Energy bounds for the spin-½ Heisenberg chain with bonds from the substitution A → AAB, B → AAA

An infinite chain has spins Sₙ of length ½ (ħ = 1). A bond of type A adds 0.5 Sₙ·Sₙ₊₁ to H, and one of type B adds Sₙ·Sₙ₊₁. The letters are those of the infinite word that A → AAB, B → AAA generates. Bound the ground-state energy per site, e.

Bounds are rounded outwards (lower ones down, upper ones up). Gaps come from the printed bounds.

The word begins AABAABAAAAABAABAAAAABAAB. The letter counts transform by [[2, 3], [1, 0]], with leading eigenvalue 3, so A and B have frequencies 3/4 and 1/4. Counting longer words in the substituted ones gives theirs likewise. Share each term equally among the windows of three spins that hold it. H is the sum of the windows' operators, so e is at least the mean of their lowest levels.

bonds | frequency | operator | lowest level
AA | 1/2 | 0.25 S₁·S₂ + 0.25 S₂·S₃ | −0.25
AB | 1/4 | 0.25 S₁·S₂ + 0.5 S₂·S₃ | −(3 + 2√3)/16 ≈ −0.40401
BA | 1/4 | 0.5 S₁·S₂ + 0.25 S₂·S₃ | −(3 + 2√3)/16 ≈ −0.40401

So e ≥ −0.3271.

On four spins equal shares give −0.3443. Shares may depend on the word, if they still add up along the chain. These optimized and rounded ones do better:

bonds | frequency | operator | lowest level
AAA | 1/4 | 0.1 S₁·S₂ + 0.3 S₂·S₃ + 0.1 S₃·S₄ | −(5 + 2√7)/40 ≈ −0.2573
AAB | 1/4 | 0.1 S₁·S₂ + 0.25 S₂·S₃ + 0.25 S₃·S₄ | −(6 + √39)/40 ≈ −0.3061
ABA | 1/4 | 0.15 S₁·S₂ + 0.5 S₂·S₃ + 0.15 S₃·S₄ | −(4 + √19)/20 ≈ −0.4179
BAA | 1/4 | 0.25 S₁·S₂ + 0.25 S₂·S₃ + 0.1 S₃·S₄ | −(6 + √39)/40 ≈ −0.3061

So e ≥ −0.3219.

On five spins equal shares give −0.3151. These optimized and rounded ones do better:

bonds | frequency | operator | lowest level
AAAA | 1/6 | 0.1 S₁·S₂ + 0.15 S₂·S₃ + 0.15 S₃·S₄ + 0.1 S₄·S₅ | −0.2346
AAAB | 1/12 | 0.1 S₁·S₂ + 0.2 S₂·S₃ + 0.1 S₃·S₄ + 0.15 S₄·S₅ | −0.2814
AABA | 1/4 | 0.05 S₁·S₂ + 0.2 S₂·S₃ + 0.35 S₃·S₄ + 0.1 S₄·S₅ | −0.3383
ABAA | 1/4 | 0.1 S₁·S₂ + 0.35 S₂·S₃ + 0.2 S₃·S₄ + 0.05 S₄·S₅ | −0.3383
BAAA | 1/12 | 0.15 S₁·S₂ + 0.1 S₂·S₃ + 0.2 S₃·S₄ + 0.1 S₄·S₅ | −0.2814
BAAB | 1/6 | 0.15 S₁·S₂ + 0.15 S₂·S₃ + 0.15 S₃·S₄ + 0.15 S₄·S₅ | −0.2892

So e ≥ −0.3034.

From above, cut the chain into blocks in symmetrized ground states, so that cut bonds average to zero. For example, open blocks have ground energies −0.375 for A, −0.750 for B, −0.808 for AAA, −1.161 for AAB and −1.000 for ABA. Optimized cuts give e ≤ −0.24999 for blocks of up to 2 spins, −0.272 for 4, −0.278 for 6, −0.280 for 8, −0.282 for 10, −0.2839 for 12 and −0.2852 for 14. With up to six, the main blocks are ABAAB (28% of the spins), AAAAB (22%) and BAAAA (11%). After 6 substitutions A and B become blocks of 729 and 729 spins that tile the chain with the frequencies of A and B. On them, matrix-product states of bond dimension 16 have energies of at most −210.65 and −210.65, so the mean energy over the mean length gives e ≤ −0.2889.

In the optimized lower bounds below, each window may pass to the next any operator on their common spins, which can beat the shares printed above. A gap is the distance to −0.2889, as a fraction of |e| ≈ 0.2889.

spins | words | equal shares | gap | optimized | gap | time
3 | 3 | −0.3271 | 13% | −0.3271 | 13% | 0.08 s
4 | 4 | −0.3443 | 19% | −0.3217 | 11% | 0.1 s
5 | 6 | −0.3151 | 9.1% | −0.302 | 4.5% | 0.2 s
6 | 8 | −0.321 | 11% | −0.301 | 4.2% | 0.3 s
7 | 9 | −0.309 | 7.0% | −0.2945 | 1.9% | 0.8 s
8 | 10 | −0.312 | 8.0% | −0.2939 | 1.7% | 3 s

Hence −0.2939 ≤ e ≤ −0.2889. The lower bound comes from the optimized windows of eight spins in this table, by a separate certificate that is not printed.